The spin of five strongly repelling electrons on a six-dot piece of the triangular lattice

The dots, with one orbital each, lie on a triangular grid:

 1   2   3
   4   5   6

The nine nearest-neighbour bonds are 1–2–3, 4–5–6, 1–4, 2–4, 2–5, 3–5 and 3–6. The Hamiltonian is H = −t Σ hᵢⱼ + U Σ nᵢ↑nᵢ↓, where hᵢⱼ = Σσ (c†ᵢσ cⱼσ + h.c.) hops along a bond. Here t = 1, so energies are in units of t.

This finite Hubbard model holds five electrons, and E(S) is its lowest energy with total spin S. Which spin does the ground state have at large U, and from which U on can that be proved?

Each U that suffices for the proof is rounded up, as are bounds marked ≤. Ratios come from the printed numbers.

The one-electron levels are −3.1819, −1.2470, 0.4450, 0.5936, 1.5884 and 1.8019. The fully polarized state fills the lowest five, for an energy of −1.8019 at any U. There is one hole, and the product of the matrix elements −t is negative around the loop through dots 1, 2 and 4, so Nagaoka's sign condition fails. Let T be the hopping, P project on states with no doubly occupied dot, and Q = 1 − P. At U = ∞ only PTP is left.

S | multiplets in P | in Q | lowest of T | lowest of PTP
1/2 | 30 | 180 | −8.4128 | −2.7187
3/2 | 24 | 60 | −6.5722 | −2.5885
5/2 | 6 | 0 | −1.8019 | −1.8019

The doublet wins at U = ∞, and since that state feels no repulsion, its energy E* ≈ −2.7187 is an upper bound at every U. For another spin, let γ be the height of PTP above E*, and κ the depth of T below E*, so that Q(H − E*)Q ≥ U − κ. With B = QTP, the Schur complement shows that this spin lies above E* once U > κ + ‖B(PTP − E*)⁻¹B†‖, and more crudely once U > κ + ‖B‖²/γ. For S = 3/2 the crude value is about 3.8535 + 14.02/0.1302. Keeping all of QHQ gives the exact U at which the spin passes E*. Each value is rounded up and verified (0.01 s in all), and covers every larger U. S = 5/2 has no states in Q, and stays above E*.

S | κ | γ | ‖B‖² | U that suffices: crude | with the resolvent | with all of QHQ
3/2 | 3.8535 | 0.1302 | 14.02 | 112 | 110 | 105

So the ground state is a doublet for every U ≥ 105. The crude test asks for 1.07 times that, and the resolvent for 1.05 times. The doublet's own energy is lower at finite U, and an upper bound found at one U holds for all smaller U. Using it in place of E* extends the proof a step at a time.

from U | E(1/2) ≤ | first other spin to reach it | proved down to U
105 | −2.8874 | 3/2 | 44.9
44.9 | −3.1066 | 3/2 | 25.3
25.3 | −3.3897 | 3/2 | 15.7
15.7 | −3.7568 | 3/2 | 10.1
10.1 | −4.2298 | 3/2 | 6.42
6.42 | −4.8475 | 3/2 | 3.78
3.78 | −5.7259 | 3/2 | 1.53
1.53 | −7.0694 | none | 0

Together these prove S = 1/2 for all U ≥ 0. Uncertified values of E(S) − E*, for the spins that depend on U, are:

U | S = 1/2 | S = 3/2
5 | −2.525 | −1.801
10 | −1.523 | −1.044
20 | −0.834 | −0.512
50 | −0.349 | −0.139
100 | −0.177 | −0.006
200 | −0.089 | 0.062
500 | −0.036 | 0.103

Other electron numbers N < 6 go the same way.

N | E* | other S | κ | γ | ‖B‖² | U with the resolvent | with all of QHQ
2 | −5.0126 (S = 0) | 1 | −0.5837 | 0.5837 | 0.00 | 0 | 0
3 | −5.2194 (S = 1/2) | 3/2 | −1.2355 | 1.2355 | 0.00 | 0 | 0
4 | −4.5623 (S = 0) | 1 | 2.6035 | 0.4521 | 14.40 | 30.9 | 25.4
4 | the same | 2 | −1.1720 | 1.1720 | 0.00 | 0 | 0